The one-dimensional soft-Coulomb model of [H–Li–He–H]³⁺

Four electrons on a continuous line repel by w(r) = 1/√(r² + 2.25), in atomic units. Fixed nuclei of charges 1, 3, 2 and 1 at x = −5, −2, 1 and 5 attract each with v(x) = −1/√((x + 5)² + 2.25) − 3/√((x + 2)² + 2.25) − 2/√((x − 1)² + 2.25) − 1/√((x − 5)² + 2.25). E is the lowest triplet, and E′ the second triplet. Nuclear repulsion is not included.

Bounds, including those on v and orbital energies, are rounded outwards (lower ones down, upper ones up). Gaps come from the printed numbers.

Cutting the line at ±14 with Neumann conditions can only lower E, and v ≥ −0.543 outside. With one, two, three or four electrons out there, their repulsion dropped and the rest bounded as below, the energy is at least −6.599 − 0.543 = −7.142, −4.978 − 2 × 0.543 = −6.064, −2.739 − 3 × 0.543 = −4.368 or −4 × 0.543 = −2.172. So a lower bound for |x| < 14 holds on the whole line, up to −7.142.

At the nuclei, v(−5) = −2/3 − 3/√11.25 − 2/√38.25 − 1/√102.25 = −1.983, v(−2) = −1/√11.25 − 2 − 2/√11.25 − 1/√51.25 = −3.034, v(1) = −1/√38.25 − 3/√11.25 − 4/3 − 1/√18.25 = −2.624 and v(5) = −1/√102.25 − 3/√51.25 − 2/√18.25 − 2/3 = −1.653. Inside the cuts, orbitals 1 to 5 have energies of at least −2.739, −2.347, −1.990, −1.704, −1.488. Dropping w gives E ≥ −2 × 2.739 − 2.347 − 1.990 = −9.815.

A preliminary trial state gives E ≤ −7.66. Bazley's inequality w ≥ P[P(w + c)⁻¹P]⁻¹P − c holds for any projection P and shift c > 0. If P keeps the orbital products with energy under the cutoff −7.66 + 6c, all others stay at or above −7.66, and a finite matrix gives the bound. Projected singly, the pairs in the orbitals (1,1,2,3), even or odd under exchange, would trade means for harmonic means:
pair | number | ⟨w⟩ | 1/⟨1/(w + 0.02)⟩ − 0.02
(1,1) even | 1 | 0.522 | 0.486
(1,2) odd | 1.5 | 0.422 − 0.068 ≈ 0.354 | 0.324
(1,2) even | 0.5 | 0.422 + 0.068 ≈ 0.490 | 0.444
(1,3) odd | 1.5 | 0.376 − 0.029 ≈ 0.347 | 0.314
(1,3) even | 0.5 | 0.376 + 0.029 ≈ 0.405 | 0.333
(2,3) odd | 1 | 0.368 − 0.074 ≈ 0.294 | 0.246
First order is about −9.815 + 0.522 + 1.5 × 0.354 + 0.5 × 0.490 + 1.5 × 0.347 + 0.5 × 0.405 + 0.294 ≈ −7.500. The cutoff −7.54 keeps 129 triplets and gives −7.672. The best trial state's main configurations in the first eight orbitals have these uncertified weights.
orbitals | energy | in that matrix's lowest state | in the best trial state
(1,1,2,3) | −2 × 2.739 − 2.347 − 1.990 = −9.815 | 0.6677 | 0.6641
(1,1,2,5) | −2 × 2.739 − 2.347 − 1.488 = −9.313 | 0.1834 | 0.1844
(1,1,3,4) | −2 × 2.739 − 1.990 − 1.704 = −9.172 | 0.0874 | 0.0885
(1,1,2,4) | −2 × 2.739 − 2.347 − 1.704 = −9.529 | 0.0239 | 0.0235
(1,1,4,5) | −2 × 2.739 − 1.704 − 1.488 = −8.670 | 0.0096 | 0.0099
(1,2,3,4) | −2.739 − 2.347 − 1.990 − 1.704 = −8.780 | 0.0057 | 0.0059
(1,2,3,3) | −2.739 − 2.347 − 2 × 1.990 = −9.066 | 0.0056 | 0.0057
all others | – | 0.0167 | 0.0180

Rayleigh–Ritz with walls at ±14 gives upper bounds, and gaps are relative to w's effect, 2.15.
c | cutoff | Neumann states | lower | upper | gap | time
0.02 | −7.54 | 129 | −7.6718 | −7.6660 | 0.27% | 0.14 s
0.15 | −6.76 | 393 | −7.6683 | −7.6667 | 0.074% | 0.29 s
0.3 | −5.86 | 1091 | −7.66736 | −7.66686 | 0.023% | 1.4 s
So −7.66736 ≤ E ≤ −7.66686. The trial state has ⟨Σw⟩ ≈ 1.95 and largest natural occupations 1.985, 1.002, 0.991, 0.015, with 0.613, 1.814, 1.233 and 0.340 electrons nearest to x = −5, −2, 1 and 5.

The same method encloses the other state.
state | bound without w (inside the cuts) | main orbitals and weight | lower | upper | minus E
second triplet | −9.529 | (1,1,2,4), 54% | −7.52963 | −7.52913 | [0.13723, 0.13823]

Moving the four nuclei gives:
spacings | nuclear repulsion | that plus E | E′ − E
2, 2, 3 | 5.3788 | [−3.25080, −3.25012] | [0.24166, 0.24393]
2.5, 2.5, 3.5 | 4.5963 | [−3.5246, −3.5233] | [0.1840, 0.1865]
3, 3, 4 | 3.992779 | [−3.67459, −3.67408] | [0.13723, 0.13823]
3.5, 3.5, 4.5 | 3.5193 | [−3.7581, −3.7566] | [0.1011, 0.1043]
4.5, 4.5, 5.5 | 2.8327 | [−3.8365, −3.8342] | [0.0571, 0.0620]
The total falls at each step outwards.